Consistent marginals for the spin-1 Ising chain with rhombic anisotropy, a field along z and a Dzyaloshinskii–Moriya term

Each site n ∈ ℤ has a spin Sₙ of length 1 (ħ = 1), and

H = Σₙ [−SˣₙSˣₙ₊₁ − [(Sˣₙ)² − (Sʸₙ)²] − 1.5 Sᶻₙ + SᶻₙSˣₙ₊₁ − SˣₙSᶻₙ₊₁].

Bound the ground-state energy per site, e, by requiring a cluster's density matrix to look translation invariant.

Gaps and percentages come from the printed, rounded numbers, unless stated otherwise.

On S₁S₂, sharing each term equally among its copies gives

K = −Sˣ₁Sˣ₂ − (1/2) [(Sˣ₁)² − (Sʸ₁)² + (Sˣ₂)² − (Sʸ₂)²] − (3/4) (Sᶻ₁ + Sᶻ₂) + Sᶻ₁Sˣ₂ − Sˣ₁Sᶻ₂,

whose translates add up to H. The lowest of the 9 levels of K is −2.6972. So e ≥ −2.698 (bounds are verified and rounded outwards). Averaged over translations, the true state has the same reduced density matrix (marginal) on S₁ and S₂, and minimizing ⟨K⟩ under that condition raises the bound to −2.237. To see what matters, each row below requires one more operator to have the same mean on all its copies in the cluster. Each was picked for its gain and simplicity, from up to 13 tried at that step. Any last rows that gained almost nothing are left out.

operator | copies' means in the previous optimal density matrix | e ≥ | part of the full gain so far
Sˣₙ | 0.30, −0.30 | −2.345 | 77%

The multipliers of these conditions add terms that cancel between translates. Rounded, they give the certificate

K′ = −Sˣ₁Sˣ₂ − 0.5 [(Sˣ₁)² − (Sʸ₁)²] − 0.5 [(Sˣ₂)² − (Sʸ₂)²] − 0.75 Sᶻ₁ − 0.75 Sᶻ₂ + Sᶻ₁Sˣ₂ − Sˣ₁Sᶻ₂ + Sˣ₁ − Sˣ₂.

The lowest of the 9 levels of K′ is −2.3451. So e ≥ −2.346. The last row's −2.345 uses the multipliers before rounding, and the full −2.237 uses all the conditions, in separate certificates.

On S₁S₂S₃, equal shares give −2.505, and equal marginals on S₁S₂ and S₂S₃ give −2.129.

operator | copies' means in the previous optimal density matrix | e ≥ | part of the full gain so far | lost if only this row is dropped (from unrounded values)
Sˣₙ | 0.56, 0.00, −0.56 | −2.236 | 72% | 30%
(Sᶻₙ)² | 0.893, 0.819, 0.893 | −2.209 | 79% | 1%
Sᶻₙ | 0.53, 0.30, 0.53 | −2.187 | 85% | 12%
(Sˣₙ)² − (Sʸₙ)² | 0.67, 0.55, 0.67 | −2.173 | 88% | 8%
Sˣₙ(Sˣₙ₊₁)² | −0.031, −0.078 | −2.161 | 91% | 3%
SᶻₙSˣₙ₊₁ | −0.25, −0.14 | −2.148 | 95% | 4%
(Sˣₙ)²(Sᶻₙ₊₁)² | 0.768, 0.780 | −2.144 | 96% | 1%

Rounded, the multipliers of these conditions give

K″ = −0.5 Sˣ₁Sˣ₂ − 0.5 Sˣ₂Sˣ₃ + 0.34 [(Sˣ₁)² − (Sʸ₁)²] − 1.22 [(Sˣ₂)² − (Sʸ₂)²] − 0.12 [(Sˣ₃)² − (Sʸ₃)²] − 0.14 Sᶻ₁ − Sᶻ₂ − 0.36 Sᶻ₃ + 0.5 (Sᶻ₁Sˣ₂ − Sˣ₁Sᶻ₂) + 0.5 (Sᶻ₂Sˣ₃ − Sˣ₂Sᶻ₃) + 0.52 Sˣ₂ − 0.52 Sˣ₃ − 0.32 (Sᶻ₁)² + 0.78 (Sᶻ₂)² − 0.46 (Sᶻ₃)² + 0.46 Sˣ₁(Sˣ₂)² − 0.46 Sˣ₂(Sˣ₃)² − 0.28 Sᶻ₁Sˣ₂ + 0.28 Sᶻ₂Sˣ₃ − 0.62 (Sˣ₁)²(Sᶻ₂)² + 0.62 (Sˣ₂)²(Sᶻ₃)².

The lowest of the 27 levels of K″ is −2.1603. So e ≥ −2.161. The last row's −2.144 uses the multipliers before rounding, and the full −2.129 uses all the conditions, in separate certificates.

Matrix-product states of bond dimension χ give e ≤ −2.063 (χ = 2) and −2.095 (χ = 4 to 32). The best product state found has −1.966, so the correlation energy is about 0.129. The table's three lower bounds impose no condition, equal means for the terms of H, and equal marginals. The gap from the third to −2.095 is given relative to the correlation energy.

cluster | states | no condition | terms of H | marginals | gap | time
S₁S₂ | 9 | −2.698 | −2.698 | −2.237 | 110% | 0.01 s
S₁S₂S₃ | 27 | −2.505 | −2.478 | −2.129 | 26% | 0.02 s
S₁…S₄ | 81 | −2.414 | −2.375 | −2.108 | 10% | 0.09 s

Hence −2.108 ≤ e ≤ −2.095. The lower bound comes from the marginals on S₁…S₄, by a separate certificate that is not printed. On S₁…S₄, operators outside H close 95% of the gap left at −2.375.

uncertified mean (a selection) | optimum on 2 spins | on 4 | trial state
SˣₙSˣₙ₊₁ | 0.279 | 0.346 | 0.346
(Sˣₙ)² − (Sʸₙ)² | 0.630 | 0.630 | 0.636
Sᶻₙ | 0.398 | 0.493 | 0.518
SᶻₙSˣₙ₊₁ − SˣₙSᶻₙ₊₁ | −0.730 | −0.391 | −0.336

The optimum has entropy 0.18 bits on S₁S₂ but 0.84 on S₁, a drop that no translation-invariant state can have. On S₁…S₄ the drop is 0.40 bits.

With coefficient g on O = SᶻₙSˣₙ₊₁ − SˣₙSᶻₙ₊₁, equal marginals within S₁…S₄ and freshly optimized trial states with χ ≤ 16 give:

g | e ≥ | e ≤ | product state | gap | ⟨O⟩ at the optimum | in the trial state
0.25 | −2.027 | −2.000 | −1.966 | 79% | −0.015 | −0.023
0.5 | −2.033 | −2.011 | −1.966 | 49% | −0.037 | −0.063
1 | −2.108 | −2.095 | −1.966 | 10% | −0.391 | −0.336
1.5 | −2.420 | −2.374 | −2.171 | 23% | −0.834 | −0.753
2 | −2.891 | −2.806 | −2.557 | 34% | −1.016 | −0.941